Freezing one spin at a time: a lower bound for a C₁₄H₁₄ dianion with one hexagon in the Hubbard model

The neutral parent is C₁₄H₁₄, with the SMILES [CH2]C(=C)c1ccc(C=CC=C)cc1[CH2]. Its 14 carbons, numbered in that order, have one π orbital each, and the 14 bonds are 1–2–3, 4–5–…–11, 12–13–14, 2–4, 4–13 and 7–12. The Hamiltonian is H = −t Σ hᵢⱼ + U Σ nᵢ↑nᵢ↓, where hᵢⱼ = Σσ (c†ᵢσ cⱼσ + h.c.) hops along a bond. Here t = 1 and U = 4, so energies are in units of t.

We bound E₀, the lowest energy of this finite lattice model with 16 π electrons, from below using only 14×14 matrices.

Bounds are rounded outwards (lower ones down, upper ones up), unless marked “about”. Gaps and percentages come from the printed numbers.

The Hückel levels are ±2.319, ±1.864, ±1.518, ±1.277, ±1, ±0.462 and 0 (twice), so 16 free electrons close a shell below a gap of 0.462. Minimizing the one-body part and the interaction separately gives about −8.88. From above, the best determinant found, which breaks spin symmetry with |n↑ − n↓| up to 0.85, gives −0.116 and a matrix-product state of bond dimension 200 gives E₀ ≤ −1.911, a correlation energy of 1.795.

Every multiplet has a state with eight electrons of each spin. Write H = H↑ + H↓, where H↑ has the up spins' one-body terms and half of the interaction. The down electrons don't move in H↑ (a Falicov–Kimball model), so its minimum is found by freezing them on eight atoms, raising those by 2, and filling the lowest eight levels. H↓ has the same minimum. There are 3,003 patterns, in 2,211 symmetry classes, and all were bounded in interval arithmetic in 0.2 s. These are the lowest eight and the highest two. A bond is cut if just one of its ends holds a frozen electron.

frozen on | equivalent patterns | bonds cut | moving electrons there | energy ≥
{2, 4, 5, 7, 9, 10, 11, 13} | 1 | 9 | 2.75 | −1.8622
{2, 5, 6, 7, 9, 10, 11, 13} | 1 | 10 | 2.78 | −1.8368
{2, 4, 5, 6, 7, 8, 10, 13} | 1 | 8 | 2.73 | −1.8320
{2, 5, 6, 7, 8, 9, 10, 13} | 1 | 9 | 2.76 | −1.8308
{2, 5, 7, 8, 9, 10, 11, 13} | 1 | 10 | 2.80 | −1.8235
{2, 4, 5, 7, 8, 9, 10, 13} | 1 | 8 | 2.75 | −1.8172
{2, 4, 5, 7, 8, 10, 12, 13} | 1 | 8 | 2.74 | −1.8112
{2, 5, 7, 8, 9, 10, 12, 13} | 1 | 9 | 2.77 | −1.8090
{1, 3, 4, 6, 8, 11, 12, 14} | 1 | 13 | 3.21 | −0.4234
{1, 2, 3, 10, 11, 12, 13, 14} | 1 | 4 | 3.12 | −0.3725

With {2, 4, 5, 7, 9, 10, 11, 13} frozen, the filled levels are −1.326, −0.851, −0.681, −0.474, −0.090, 0, 0.708 and 0.851, and the next is 2.129. Before rounding, the filled levels add up to the table's first energy, so E₀ ≥ 2×(−1.8622) = −3.7244. That closes 74% of the distance from −8.88 to the upper bound and leaves 101% of the correlation energy.

Nothing yet makes the frozen and the moving electrons share one density, as the two spins do at Sᶻ = 0 in any multiplet. Adding Σ wᵢ(nᵢ↑ − nᵢ↓) to H↑ and subtracting it from H↓ leaves H unchanged, and keeps the halves mirror images. A moving electron now pays wᵢ and a frozen one −wᵢ. The table gives mean densities per spin and atom for the pattern above, each rounded on its own, and tuned values of w, with w₁ = 0.

equivalent atoms | frozen | moving | trial state | w
1, 3 | 0 | 0.91 | 0.53 | 0
2 | 1 | 0.28 | 0.55 | −0.2
4 | 1 | 0.55 | 0.61 | −0.15
5 | 1 | 0.29 | 0.56 | −0.15
6 | 0 | 0.83 | 0.58 | −0.12
7 | 1 | 0.25 | 0.58 | −0.21
8 | 0 | 0.84 | 0.60 | −0.12
9 | 1 | 0.26 | 0.59 | −0.13
10 | 1 | 0.52 | 0.56 | −0.16
11 | 1 | 0.31 | 0.56 | −0.04
12 | 0 | 0.84 | 0.59 | −0.11
13 | 1 | 0.29 | 0.57 | −0.21
14 | 0 | 0.91 | 0.60 | 0.01

lowest patterns now | bonds cut | filled levels' sum ≥ | Σw over the pattern | energy ≥
{1, 2, 4, 7, 9, 10, 11, 14} | 8 | −2.2357 | −0.88 | −1.3557
{1, 2, 3, 4, 5, 7, 10, 13} | 8 | −2.4354 | −1.08 | −1.3554
{1, 2, 3, 6, 8, 10, 11, 13} | 9 | −2.2052 | −0.85 | −1.3552
{1, 2, 4, 5, 6, 9, 12, 14} | 8 | −2.2050 | −0.85 | −1.3550
{1, 2, 3, 4, 7, 10, 13, 14} | 7 | −2.2749 | −0.92 | −1.3549
{1, 4, 5, 6, 7, 9, 12, 14} | 8 | −2.2148 | −0.86 | −1.3548

So E₀ ≥ 2×(−1.3557) = −2.7114, and the gap shrinks by 56%, to 45% of the correlation energy. For other U and electron numbers N the same steps give:

U | N | a lowest pattern at w = 0 | bonds cut | E₀ ≥ | with tuned w | E₀ ≤ (determinant)
−4 | 16 | {1, 3, 4, 6, 8, 10, 12, 14} | 14 | −41.193 | −40.702 | −38.472
0.5 | 16 | {2, 5, 7, 8, 9, 10, 11, 13} | 10 | −14.932 | −14.623 | −14.522
2 | 16 | {2, 5, 7, 8, 9, 10, 11, 13} | 10 | −9.663 | −8.848 | −7.651
8 | 16 | {2, 4, 5, 6, 7, 8, 10, 13} | 8 | 6.264 | 7.244 | 10.507
16 | 16 | {2, 4, 5, 6, 7, 8, 10, 13} | 8 | 23.657 | 24.385 | 27.541
4 | 14 | {1, 3, 5, 7, 9, 11, 13} | 13 | −8.972 | −8.972 | −6.472
4 | 18 | {2, 4, 5, 6, 7, 9, 10, 12, 13} | 6 | 2.780 | 4.239 | 6.658